Lower bounds from smaller clusters, for charges (+3, −1, −1, −1, −1) of masses (10, 5, 1.5, 1, 1) in a plane

Five point charges move in a continuous plane, with H = Σ pᵢ²/2mᵢ + Σᵢ<ⱼ qᵢqⱼ/rᵢⱼ and ħ = 1. Particles 1 to 5 have charges +3, −1, −1, −1, −1 and masses 10, 5, 1.5, 1, 1. E is the bottom of the spectrum, at zero total momentum, with identical particles symmetric in space. Labels such as 12 name groups of particles. Bound E by splitting H.

Bounds are rounded outwards (lower ones down, upper ones up). Gaps, and percentages of them, come from the printed numbers.

If H is split into pieces, E is at least the sum of their ground energies. An attraction −g/r with kinetic energy νk²/2, where the momentum k is conjugate to the separation, has the ground energy −2g²/ν. An isolated pair has ν = 1/mᵢ + 1/mⱼ:
attracting pairs | g | ν | energy alone
12 | 3 | 0.3 | −60
13 | 3 | 23/30 | −23.48
14, 15 | 3 | 1.1 | −16.36

Drop the repulsions (23, 24, 25, 34, 35, 45) and divide each particle's kinetic energy equally among its attractions. Rounded down, the pairs get ν₁₂ = 0.225; ν₁₃ = 0.6916; ν₁₄ = ν₁₅ = 1.025, so E ≥ −2[9/0.225 + 9/0.6916 + 2 × 9/1.025] ≥ −141.15. Better, particle 1 gives all to 12. Then ν₁₂ = 0.3; ν₁₃ = 2/3; ν₁₄ = ν₁₅ = 1, and E ≥ −2[9/0.3 + 9/(2/3) + 2 × 9/1] = −123.00.

At zero total momentum p₁ can be eliminated, and any combination Σcₙpₙ with cⱼ − cᵢ = 1 (and c₁ = 0) is conjugate to the separation of i and j. A semidefinite program picks
k₁₂ = p₂ + 0.237p₃ + 0.256p₄ + 0.256p₅, ν₁₂ = 0.297
k₁₃ = 0.038p₂ + p₃ + 0.064p₄ + 0.064p₅, ν₁₃ = 0.746
k₁₄ = 0.02p₂ + 0.031p₃ + p₄ + 0.036p₅, ν₁₄ = 1.074
k₁₅ = 0.02p₂ + 0.031p₃ + 0.036p₄ + p₅, ν₁₅ = 1.074
To three decimals, Σνk² is 0.299p₂² + 0.765p₃² + 1.098p₄² + 1.098p₅² + 0.2p₂·p₃ + 0.2p₂·p₄ + 0.2p₂·p₅ + 0.201p₃·p₄ + 0.201p₃·p₅ + 0.2p₄·p₅, and twice the kinetic energy is 0.3p₂² + 0.767p₃² + 1.1p₄² + 1.1p₅² + 0.2p₂·p₃ + 0.2p₂·p₄ + 0.2p₂·p₅ + 0.2p₃·p₄ + 0.2p₃·p₅ + 0.2p₄·p₅. Unrounded, the latter minus the former is positive semidefinite. So E ≥ −2[9/0.297 + 9/0.746 + 2 × 9/1.074] ≥ −118.26.

A triple can also keep part of a repulsion. Each takes a positive part of the kinetic form, which fixes its three ν (rounded here, with their shares of the isolated values; the rest of each is spent in triples that lack that pair). Its energy is at least inf (hφ)/φ for its Hamiltonian h and any φ > 0 (Barta). Here log φ is a polynomial of 255 terms in compactified distances, and Bernstein expansions verify the infimum. With optimized shares:
123: potential −1.47/r₁₂ − 1.44/r₁₃ + 1/r₂₃, with ν₁₂ = 0.1461 (49%), ν₁₃ = 0.2859 (37%), ν₂₃ = 0.2880 (33%). Its pair 12 alone would have −29.58, and the triple is above −32.141.
124 (and likewise 125): potential −0.765/r₁₂ − 1.14/r₁₄ + 1/r₂₄, with ν₁₂ = 0.07689 (26%), ν₁₄ = 0.25558 (23%), ν₂₄ = 0.22827 (19%). Its pair 12 alone would have −15.22, and the triple is above −15.691.
134 (and likewise 135): potential −0.78/r₁₃ − 1.02/r₁₄ + 1/r₃₄, with ν₁₃ = 0.2388 (31%), ν₁₄ = 0.4155 (38%), ν₃₄ = 0.5029 (30%). Its pair 13 alone would have −5.095, and the triple is above −5.410.
145: potential −0.84/r₁₄ − 0.84/r₁₅ + 1/r₄₅, with ν₁₄ = 0.4206 (38%), ν₁₅ = 0.4206 (38%), ν₄₅ = 0.6795 (34%). Its pair 14 alone would have −3.355, and the triple is above −3.450.
So E ≥ −32.141 − 2 × 15.691 − 2 × 5.410 − 3.450 ≥ −77.80.

From above, 300 correlated Gaussians give E ≤ −75.89, in ball arithmetic. Relative to that energy:
pieces | E ≥ | gap | seconds
pairs, equal shares | −141.15 | 86% | –
pairs, tuned shares | −123.00 | 62% | –
pairs, mixed momenta | −118.26 | 56% | 0.03
triples | −77.80 | 2.5% | 110
Thus −77.80 ≤ E ≤ −75.89, from the row for triples. Triples close 95% of the gap that pairs leave.

The rest is uncertified. The triples' own trial energies add up to −77.28, so up to about 27% of their gap comes from bounding them, and the rest from the splitting. With the repulsions dropped, the best triples would give about −118. In the Gaussian state the repulsion is 9.23 (23), 8.56 (24, 25), 6.32 (34, 35) and 2.00 (45), or 62% of the pairs' gap of 42.37. Each triple's mean in that state exceeds its bound. The last column is the loss, relative to |E|, of the best splitting without that triple and its copies.
triple | mean | excess, over all copies | loss without it
123 | −31.747 | 0.394 | 14%
124 (×2) | −15.415 | 0.552 | 16%
134 (×2) | −5.084 | 0.652 | 9.6%
145 | −3.151 | 0.299 | 3.1%

The relaxations' optimal ⟨1/r⟩, beside the Gaussian state's:
pairs | coupling | pairs' optimum | triples' optimum | Gaussians
12 | −3 | 40.4 | 39 | 39.2
13 | −3 | 16.1 | 11 | 10.9
14, 15 | −3 | 11.2 | 5.1 | 4.63
23 | +1 | dropped | 8.5 | 9.23
24, 25 | +1 | dropped | 4.3 | 4.28
34, 35 | +1 | dropped | 2.8 | 3.16
45 | +1 | dropped | 1.7 | 2.00